Is there a gap in a qutrit chain with the moves 02 ↔ 11 and 12 ↔ 20?

Each site of an infinite chain has the states |0⟩, |1⟩, |2⟩, and H = Σhᵢ, where hᵢ acts on 2 consecutive sites as P₁ + P₂ + P₃, with orthogonal projectors on
P₁: |02⟩ − 2|11⟩
P₂: |12⟩ − |20⟩
P₃: the span of |01⟩, |21⟩, |22⟩
Bound Δ, the infimum of the positive spectrum over all finite defects and domain walls between zero-energy states.

All bounds are rounded outwards (lower ones down, upper ones up). The percentage width comes from the printed bounds, as does the percentage after “at least”, which is rounded down.

Up to period 3, the repeating pattern on which no term acts is 0.

Upper bounds. H maps a finite defect in such patterns only to other shapes and positions of it, and any positive level among these is at least Δ. A search of hundreds of defects for low levels gave these examples:
- …000 12101 000…, …000 20101 000… and …000 110101 000… form a closed class, which stays in place. On it 10H = [[35,−5,0], [−5,27,−4], [0,−4,38]]. Here the lowest level is (15 − √10)/5 ≤ 2.368.
- …000 121 000…, …000 201 000… and …000 1101 000… form a closed class, which stays in place. On it 10H = [[25,−5,0], [−5,17,−4], [0,−4,28]]. Here the lowest level is (10 − √10)/5 ≤ 1.368.
- …000 1 000… cannot move. On it H = 1.
- …000 2 000… reaches more than 1000 shapes. Keeping 3, 10, 40, 200, 1000 of them, always adding the narrowest neighbour (widths up to 2, 4, 7, 10, 12), and minimizing ⟨H²⟩/⟨H⟩, which ignores zero modes, gives Δ ≤ 0.472, 0.41450, 0.414353, 0.414353, 0.414353.

On 3 sites, h₁+h₂ splits the strings on which it acts into connected classes:
001 (and 3 more with this spectrum): 1
002 011: [[1,−2], [−2,9]]/5, characteristic polynomial 5x² − 10x + 1, eigenvalues (5 − 2√5)/5, (5 + 2√5)/5
012 020 110: [[15,−5,0], [−5,7,−4], [0,−4,8]]/10, characteristic polynomial (x − 1)(5x² − 10x + 2), eigenvalues (5 − √15)/5, 1, (5 + √15)/5
021 102 111: [[6,0,−2], [0,1,−2], [−2,−2,8]]/5, characteristic polynomial (x − 1)(25x² − 50x + 4), eigenvalues (5 − √21)/5, 1, (5 + √21)/5
022 112 120 200: [[12,−4,0,0], [−4,13,−5,0], [0,−5,10,−5], [0,0,−5,5]]/10, characteristic polynomial 20x⁴ − 80x³ + 103x² − 46x + 4, eigenvalues 0.113, 0.748, 1.25, 1.89
121 201 (and 1 more with this spectrum): [[3,−1], [−1,3]]/2, eigenvalues 1, 2
122 202 211: [[15,−5,0], [−5,7,−4], [0,−4,18]]/10, characteristic polynomial (x − 2)(5x² − 10x + 3), eigenvalues (5 − √10)/5, (5 + √10)/5, 2
221 (and 1 more with this spectrum): 2

A short certificate, checked exactly, is M = 0.23{h₁,h₂} + 0.77{h₂,h₃} + {h₁,h₃} + ΣᵢΣ_P aᵢ(P) Pᵢ ≥ 0, where h = ΣP:
projector | a₁, a₂, a₃ | 1 − Σa
P₁ | 0.35, −0.3, 0.77 | 0.18
P₂ | 0.1, 0.35, 0.37 | 0.18
P₃ | 0.15, 0.64, 0.03 | 0.18
The anticommutators have total weight 1 at each distance up to 2, as in H², and farther terms commute and have products ≥ 0. So the translates of M add up to at most H² − 0.18H, and Δ ≥ 0.18.

Lower bounds. Let εₘ be the least nonzero level of m consecutive terms with open ends. Terms more than 1 apart commute, so their products are ≥ 0, and ‖h‖ ≤ 1. Squaring the block and adding its translates, as Knabe did, then gives Δ ≥ (mεₘ − 1)/(m − 1), which no length below makes positive. Gosset and Mozgunov's weights j(m + 1 − j) on the terms give (75/77)(ε₈ − 1/15) at m = 8. More flexibly, a semidefinite program makes Σᵢⱼhᵢhⱼ/(m − |i − j|) − γΣhᵢ/m + Y⊗1 − 1⊗Y ≥ 0 on the block, where Y acts on the excited states of m − 1 terms, within each class of strings that they connect. Over all translates Y cancels and only distant products are missing, so H² ≥ γH and Δ ≥ γ.
m | largest matrix | εₘ ≥ | in the class of | Gosset–Mozgunov | unknowns in Y | γ | seconds
2 | 4 | 0.0834 | 021 | none | 5 | fails (≈ −0.72) | 0.03
3 | 7 | 0.1055 | 0002 | none | 43 | 0.403 | 0.1
4 | 13 | 0.1055 | 00002 | none | 195 | 0.41397 | 0.4
5 | 23 | 0.1055 | 000002 | none | 907 | 0.414341 | 1
6 | 42 | 0.1055 | 0000002 | none | – | not run | 0.3
7 | 75 | 0.1055 | 00000002 | 0.0221 | – | not run | 0.6
8 | 136 | 0.1055 | 000000002 | 0.0378 | – | not run | 2

What mattered at m = 5. Each version of that inequality is limited by a worst block state (uncertified), whose products at distance 0, 1, … add up to about the best γ, in units of its energy. With Y = 0 it has ≈0, ≈0, ≈0, 50, 50% of its energy on successive terms (averaged over degenerate states), whereas Y forces equal shares.
version | % of its energy in the leading parts of h | products by distance | γ
Y = 0 | P₁: 50, P₃: 50 | 1.000, −1.118, ≈0, ≈0, ≈0 | none
no products beyond distance 1 | P₃: 47, P₂: 45, P₁: 8 | 1.000, −0.783 | 0.216
full | P₂: 51, P₃: 41, P₁: 8 | 1.000, −0.737, 0.142, 0.009, 0.0003 | 0.414341

So 0.414341 ≤ Δ ≤ 0.414353, a width of 0.0029% of the upper bound. The level ε₈ ≤ 0.1056, with ≈0, ≈0, ≈0, ≈0, ≈0, ≈0, 50, 50% of its energy on successive terms (averaged over its degenerate states), lies at least 74% below Δ: the ends put it inside the bulk gap.